The spectral gap from a supersymmetric partner

(a) On the line let W = (1/2)x|x| + x/4 and H₋ = −d²/dx² + W² − W′. Its gap Δ is the slowest relaxation rate of the diffusion dX = −2W(X)dt + √2·dB. Bound Δ.
(b) As in (a), with W = (3/2)x|x| + x/4.

Bounds are rounded outwards (lower ones down, upper ones up). Percentages come from the rounded numbers as printed.

(a) With Q = d/dx + W, H₋ = Q†Q annihilates the normalizable exp(−∫W). QQ† has the same spectrum without that zero, so Δ is the lowest level of H = QQ† = −d²/dx² + V, with V = W² + W′. V and its ground state are even, so only x > 0 is written. For x > 0, V = x⁴/4 + x³/4 + x²/16 + x + 1/4.

As H = H₋ + 2W′ and
  2W′ − 1/2 = 2x ≥ 0
the Bakry–Émery bound is Δ ≥ 1/2 = 0.5.

For real w(x), integrating ‖ψ′ + wψ‖² by parts gives H = A†A + U, with A = d/dx + w and U = V + w′ − w² (w(0) = 0 leaves no boundary term). As A†A ≥ 0, Δ ≥ inf U, and a number lies under U if the difference can be written with no negative term.

With w = ax, U = x⁴/4 + x³/4 + (1/16 − a²)x² + x + a + 1/4, and inf U is largest near a = 1.24. For w = 5x/4,
  w′ = 5/4 and w² = 25x²/16
  U = x⁴/4 + x³/4 − 3x²/2 + x + 3/2
  U − 22/15 = x⁴/4 + x³/4 − 3x²/2 + x + 1/30 = x(x − 9/8)²(x/4 + 13/16) + (3/256)(x − 29/24)² + 1329/81920 ≥ 0
so Δ ≥ 22/15 > 1.4666.

No orthogonality is needed for an upper bound on the partner. The state ψ = e^(−a²x²/2) has ⟨xⁿ⁺²⟩/⟨xⁿ⟩ = (n + 1)/(2a²) and ⟨x⟩ = 1/(√π·a), and kinetic energy a²/2. So ⟨H⟩ = a²/2 + 3/(16a⁴) + 1/(4√π·a³) + 1/(32a²) + 1/(√π·a) + 1/4, which has a minimum near a = 1.13, and a = 7/6 gives Δ ≤ 49/72 + 243/2401 + 54/(343√π) + 9/392 + 6/(7√π) + 1/4 < 1.6272.

So 1.4666 ≤ Δ ≤ 1.6272, a gap of 9.9% of Δ itself. Numerically (uncertified) Δ ≈ 1.62314. On the same scale the lower bounds 0.5000 and 1.4666 miss it by 69% and 9.6%, and the upper by 0.25%.

(b) For x > 0, V = 9x⁴/4 + 3x³/4 + x²/16 + 3x + 1/4.

As H = H₋ + 2W′ and
  2W′ − 1/2 = 6x ≥ 0
the Bakry–Émery bound is Δ ≥ 1/2 = 0.5.

With w = ax, U = 9x⁴/4 + 3x³/4 + (1/16 − a²)x² + 3x + a + 1/4, and inf U is largest near a = 2.42. For w = 12x/5,
  w′ = 12/5 and w² = 144x²/25
  U = 9x⁴/4 + 3x³/4 − 2279x²/400 + 3x + 53/20
  U − 21/8 = 9x⁴/4 + 3x³/4 − 2279x²/400 + 3x + 1/40 = x(x − 5/6)²(9x/4 + 9/2) + (5/32)(x − 2/5)² + 67x²/800 ≥ 0
so Δ ≥ 21/8 = 2.625.

The state ψ = e^(−a²x²/2) has ⟨xⁿ⁺²⟩/⟨xⁿ⟩ = (n + 1)/(2a²) and ⟨x⟩ = 1/(√π·a), and kinetic energy a²/2. So ⟨H⟩ = a²/2 + 27/(16a⁴) + 3/(4√π·a³) + 1/(32a²) + 3/(√π·a) + 1/4, which has a minimum near a = 1.58, and a = 13/8 gives Δ ≤ 169/128 + 6912/28561 + 384/(2197√π) + 2/169 + 24/(13√π) + 1/4 < 2.965.

So 2.625 ≤ Δ ≤ 2.965, a gap of 12% of Δ itself. Numerically (uncertified) Δ ≈ 2.9562. On the same scale the lower bounds 0.500 and 2.625 miss it by 83% and 11%, and the upper by 0.30%.